A quadrilateral in the magnetic field B = 3

The vertices are (0, 0), (2, 0), (4, 1) and (1, 3). Bound the lowest eigenvalue λ₁ of the continuum (−i∇ − A)², with curl A = B and hard walls.

Bounds, including that on |A|, are rounded outwards (lower ones down, upper ones up). Percentages come from the printed bounds.

The flux is 3×6.5/2π = 3.10 quanta. Take A = B(−0.6y + 0.8, 0.4x − 0.6).

corner | A/B | squared
(0, 0) | (0.8, −0.6) | 1
(2, 0) | (0.8, 0.2) | 0.68
(4, 1) | (0.2, 1) | 1.04
(1, 3) | (−1, −0.2) | 1.04

So |A| ≤ 1.02B, and by the triangle inequality no √λₙ moves faster than 1.02 per unit of B. If the bound so carried for level n exceeds Ritz value n − 1, Lehmann–Goerisch restores tight lower bounds below n. Each step thus spends at least one level. At B = 0, where Lehmann–Goerisch starts the chain from Liu's bound on a higher level, 3.3105 ≤ λ₁ ≤ 3.3107. Each row carries one bound to the next field, checks it against the Ritz value below it, and encloses λ₁ there.

at the old B | new B | carried bound | Ritz | λ₁
λ₂₄ ≥ 57.79 | 0.06 | (√57.79 − 0.0612)² ≥ 56.86 | λ₂₃ ≤ 54.58 | 3.310 to 3.311
λ₂₃ ≥ 54.05 | 0.1 | (√54.05 − 0.0408)² ≥ 53.45 | λ₂₂ ≤ 52.52 | 3.311 to 3.312
λ₂₂ ≥ 52.11 | 0.18 | (√52.11 − 0.0816)² ≥ 50.93 | λ₂₁ ≤ 50.36 | 3.313 to 3.314
λ₂₁ ≥ 49.88 | 0.22 | (√49.88 − 0.0408)² ≥ 49.30 | λ₂₀ ≤ 48.64 | 3.315 to 3.316
λ₁₉ ≥ 47.52 | 0.28 | (√47.52 − 0.0612)² ≥ 46.67 | λ₁₈ ≤ 45.97 | 3.318 to 3.319
λ₁₈ ≥ 45.61 | 0.48 | (√45.61 − 0.204)² ≥ 42.89 | λ₁₇ ≤ 42.42 | 3.332 to 3.333
λ₁₇ ≥ 42.14 | 0.72 | (√42.14 − 0.2448)² ≥ 39.02 | λ₁₆ ≤ 38.76 | 3.359 to 3.360
λ₁₆ ≥ 38.52 | 0.76 | (√38.52 − 0.0408)² ≥ 38.01 | λ₁₅ ≤ 37.64 | 3.365 to 3.366
λ₁₅ ≥ 37.52 | 0.86 | (√37.52 − 0.102)² ≥ 36.28 | λ₁₄ ≤ 35.96 | 3.380 to 3.381
λ₁₄ ≥ 35.82 | 1 | (√35.82 − 0.1428)² ≥ 34.13 | λ₁₃ ≤ 33.91 | 3.405 to 3.406
λ₁₃ ≥ 33.74 | 1.2 | (√33.74 − 0.204)² ≥ 31.41 | λ₁₂ ≤ 31.24 | 3.446 to 3.447
λ₁₂ ≥ 31.07 | 1.46 | (√31.07 − 0.2652)² ≥ 28.18 | λ₁₁ ≤ 28.02 | 3.511 to 3.512
λ₁₁ ≥ 27.91 | 1.5 | (√27.91 − 0.0408)² ≥ 27.48 | λ₁₀ ≤ 27.32 | 3.522 to 3.523
λ₁₀ ≥ 27.26 | 1.8 | (√27.26 − 0.306)² ≥ 24.15 | λ₉ ≤ 23.97 | 3.614 to 3.615
λ₉ ≥ 23.92 | 2.04 | (√23.92 − 0.2448)² ≥ 21.58 | λ₈ ≤ 21.50 | 3.699 to 3.700
λ₈ ≥ 21.42 | 2.2 | (√21.42 − 0.1632)² ≥ 19.93 | λ₇ ≤ 19.70 | 3.761 to 3.762
λ₇ ≥ 19.68 | 2.44 | (√19.68 − 0.2448)² ≥ 17.56 | λ₆ ≤ 17.43 | 3.862 to 3.863
λ₆ ≥ 17.40 | 2.86 | (√17.40 − 0.4284)² ≥ 14.00 | λ₅ ≤ 13.88 | 4.061 to 4.062
λ₅ ≥ 13.86 | 3 | (√13.86 − 0.1428)² ≥ 12.81 | λ₄ ≤ 12.71 | 4.13430 to 4.13434

After 19 steps with 611 quintic functions (6.9 s), 4.13430 ≤ λ₁ ≤ 4.13434, a width of 0.0049% of the magnetic shift, which is about 4.13434 − 3.3105 = 0.82384. Also 6.491 ≤ λ₂ ≤ 6.492 and 9.465 ≤ λ₃ ≤ 9.466. The Landau bound λ₁ ≥ B reaches 73% of λ₁, and the diamagnetic bound, which is the field-free 3.3105, reaches 80%. Uncertified, the field-free state has the position covariance C ≈ [0.230, −0.001; −0.001, 0.180], so its shift B² det C/tr C ≈ 0.909 in the best linear gauge is 1.10 times the true one.